Two-mode Dicke model of 4 + 20 qubits

Qubits with Pauli matrices X, Y, Z form groups of N = 4 and 20, and Σₛ sums over group s. They couple to two untruncated modes through q = a + a†, q′ = b + b† and yₛ = ΣₛXᵢ/√Nₛ. In units of a's quantum,
H = a†a + 4b†b + 0.125Σ₁Zᵢ + 0.5Σ₂Zᵢ + 0.4qy₁ + 0.25qy₂ + 0.3q′y₂.
Enclose the ground energy E over all spin sectors, and ⟨q²⟩.

Bounds are rounded outwards (lower ones down, upper ones up), and product states' energies are rounded up. Gaps come from the printed numbers.

With |A|² = A†A, a†a = |a − a†|²/4 + q²/4 − 1/2, so the commuting coordinates x = (q, q′, y₁, y₂) have the potential xᵀKx/4, with K = [1, 0, 0.8, 0.5; 0, 4, 0, 0.6; 0.8, 0, 0, 0; 0.5, 0.6, 0, 0]. The qubits' splittings are Δ = 0.25, 1. If each group were an oscillator (Holstein–Primakoff), the squared frequencies would be the eigenvalues of diag(1, 4, 0.25, 1)(K + diag(0, 0, 0.25, 1)), so z⁴ − 18.0625z³ + 32.275z² − 9.796875z − 1.6696 = 0 and z ≈ −0.120, 0.571, 1.52, 16.1. A negative root means that ⟨X⟩ = 0 is unstable at large N, so there is no estimate. A product state with ⟨X⟩ = 0.958, 0.248, and each mode in its best Gaussian state, gives E ≤ −10.9479. Ritz's method on 18480 permutation-symmetric states about ⟨X⟩ = 0 gives E ≤ −11.0145, a gain of C ≈ 0.0666.

From below, subtract |A|²/4 for one operator A on each mode and each qubit, as if the ground state were a Gaussian in x.
For a: A = (a − a†) + 0.956q − 0.006q′ + 0.876y₁ + 0.272y₂. Its commutator leaves (0.956 − 1)/2 = −0.022.
For b: A = 2(b − b†) − 0.012q + 1.996q′ + 0.017y₁ + 0.245y₂. Its commutator leaves (3.992 − 4)/2 = −0.004.
For a qubit of group 1: A = −icY + 0.934(X − y₁/√4) + (0.129q + 0.001q′ + 0.203y₁ − 0.038y₂)/√4. Its own X has the weight 0.934 + (0.203 − 0.934)/4 = 0.75125, so c = 0.25/0.75125 ≈ 0.33278 makes the commutator supply 0.125Z. In the sum over the group, Σ(X − y/√N)² = N − y² and its cross terms cancel, so the group costs 4(c² + 0.934²)/4 ≤ 0.9831.
For a qubit of group 2: A = −icY + 1.021(X − y₂/√20) + (0.26q + 0.117q′ − 0.247y₁ + 0.95y₂)/√20. Its own X has the weight 1.021 + (0.95 − 1.021)/20 = 1.01745, so c = 1/1.01745 ≈ 0.98285, and the cost is 20(c² + 1.021²)/4 ≤ 10.0422.
Let W's rows be the linear forms in x that end each A. What is left of K is
K + diag(0, 0, 0.934², 1.021²) − WᵀW = [0.001679, −0.000861, 0.000781, 0.00081; −0.000861, 0.002258, 0.00002, 0.0015; 0.000781, 0.00002, 0.002473, −0.000073; 0.00081, 0.0015, −0.000073, 0.004488].
That is positive semidefinite, with the nonzero pivots 0.0017, 0.0018, 0.0020, 0.0017, so E ≥ −0.022 − 0.004 − 0.9831 − 10.0422 = −11.0513.

With more digits, and with parts of W left out:
restriction | lower bound | gap/C | time
no x in the modes' A (adiabatic) | −13.448 | 37 | 20 ms
W diagonal | −12.257 | 19 | 10 ms
no q or q′ in the qubits' A | −11.088 | 1.1 | 10 ms
no y in the modes' A | −11.482 | 7.0 | 10 ms
no restriction | −11.0468 | 0.48 | 10 ms

Re-optimized squares give H + 0.05q² ≥ −10.8376 and H − 0.05q² ≥ −11.3955. Subtracting E ≤ −11.0145 and dividing shows 3.538 ≤ ⟨q²⟩ ≤ 7.62 in the ground state, where a's vacuum has 1.

With one thing changed, and C taken afresh in each row:
change | product state's ⟨X⟩ | its energy | oscillator estimate | E | gap/C
mode–qubit couplings × 0.25 | 0, 0 | −10.5000000 | −10.5116222 | [−10.5115160, −10.5115074] | 7.5e-4
× 0.5 | 0, 0 | −10.50000 | −10.55760 | [−10.55315, −10.55272] | 0.0082
× 0.75 | 0.806, 0.1 | −10.570 | unstable | [−10.676, −10.664] | 0.13
× 1.5 | 0.996, 0.676 | −13.300 | unstable | [−13.400, −13.360] | 0.67
× 2 | 0.999, 0.887 | −18.885 | unstable | [−18.964, −18.916] | 1.5
each N × 4 | 0.958, 0.248 | −43.791 | unstable | [−43.882, −43.851] | 0.52
each N × 20 | 0.958, 0.248 | −218.958 | unstable | [−219.046, −219.017] | 0.49